The lowest Pᵉ level of three bosons on a centre of charge 7, from its neighbours in Z

Three identical spinless bosons of unit mass and charge −1 move around a fixed charge Z = 7. In the continuum and in atomic units, H = Σᵢ(pᵢ²/2 − 7/rᵢ) + Σᵢ<ⱼ 1/rᵢⱼ. The sector Pᵉ has L = 1 and even parity, with multiplets at E₁ ≤ E₂ ≤ …. Separate calculations give lower bounds on E₁ for two other values of the attracting charge Z, and for each a trial state with kinetic energy at most T, ⟨Σ1/rᵢ⟩ at least A and repulsion at most B:
Z | E₁ ≥ | T | A | B
6 | −22.09055 | 22.09044 | 7.71322 | 2.09849
10 | −63.83100 | 63.83073 | 13.15707 | 3.90926
What do these prove about E₁ at Z = 7, with no new integrals?

Bounds are rounded outwards (lower ones down, upper ones up), with square roots rounded up, and E₁/Z² and the level without repulsion down. Gaps come from the printed bounds.

E₁ is a minimum over states, so each row gives an upper bound T − 7A + B. Shrinking all lengths by s makes that s²T − s(7A − B), whose least value is −(7A − B)²/(4T).
From Z = 6: 7A − B = 51.89405, so E₁ ≤ −29.80361 as it stands, and E₁ ≤ −30.47689 at s ≈ 1.1746.
From Z = 10: 7A − B = 88.19023, so E₁ ≤ −24.35950 as it stands, and E₁ ≤ −30.46149 at s ≈ 0.6908.

Without repulsion the sector begins with 1s2p3p at −33.34723, so E₁ ≥ −(49/72)Z² ≥ −33.34723. Gaps below are measured from −30.47689, relative to the 2.87034 between these two.

1. In lengths 1/Z, H/Z² has a unit attracting charge and a positive repulsion of strength 1/Z. So E₁/Z² can only rise as Z falls, and E₁ ≥ (7/10)² × (−63.83100) ≥ −31.27719, a gap of 28%.
2. A minimum of linear functions of Z is concave, and lies above its chords. As 7 = (3/4)·6 + (1/4)·10, E₁ ≥ (3/4)(−22.09055) + (1/4)(−63.83100) ≥ −32.52567, a gap of 71%. Even −(49/72)Z² alone would lose (49/72) × 1 × 3 = 2.04 to this chord, against the 2.05 lost here.
3. Likewise E₁/Z² is concave in 1/Z. As 1/7 = (9/14)/6 + (5/14)/10, E₁ ≥ 49[(9/14)(−0.61362639) + (5/14)(−0.63831000)] ≥ −30.49966, a gap of 0.79%.
4. By the dilation above, √(−E₁) is a maximum of the linear functions (ZA − B)/(2√T), so it's convex in Z. Then √(−E₁) ≤ (3/4) × 4.7000586 + (1/4) × 7.9894306, and E₁ ≥ −30.49692, a gap of 0.70%.
5. Its slope never exceeds the limit √(49/72), so Z = 6 alone gives √(−E₁) ≤ 4.7000586 + 1 × 0.8249580, and E₁ ≥ −30.52581, a gap of 1.7%.

Thus −30.49692 ≤ E₁ ≤ −30.47689, by step 4. Uncertified, an interpolation of separate variational energies at Z = 4, 6, 10 and 18 gives E₁ ≈ −30.48409, and step 4 with those energies as inputs gives −30.49678. So of the gap of 0.02003, about 0.00720 is in the borrowed trial state, 0.01269 in the chord and 0.00014 in the given lower bounds.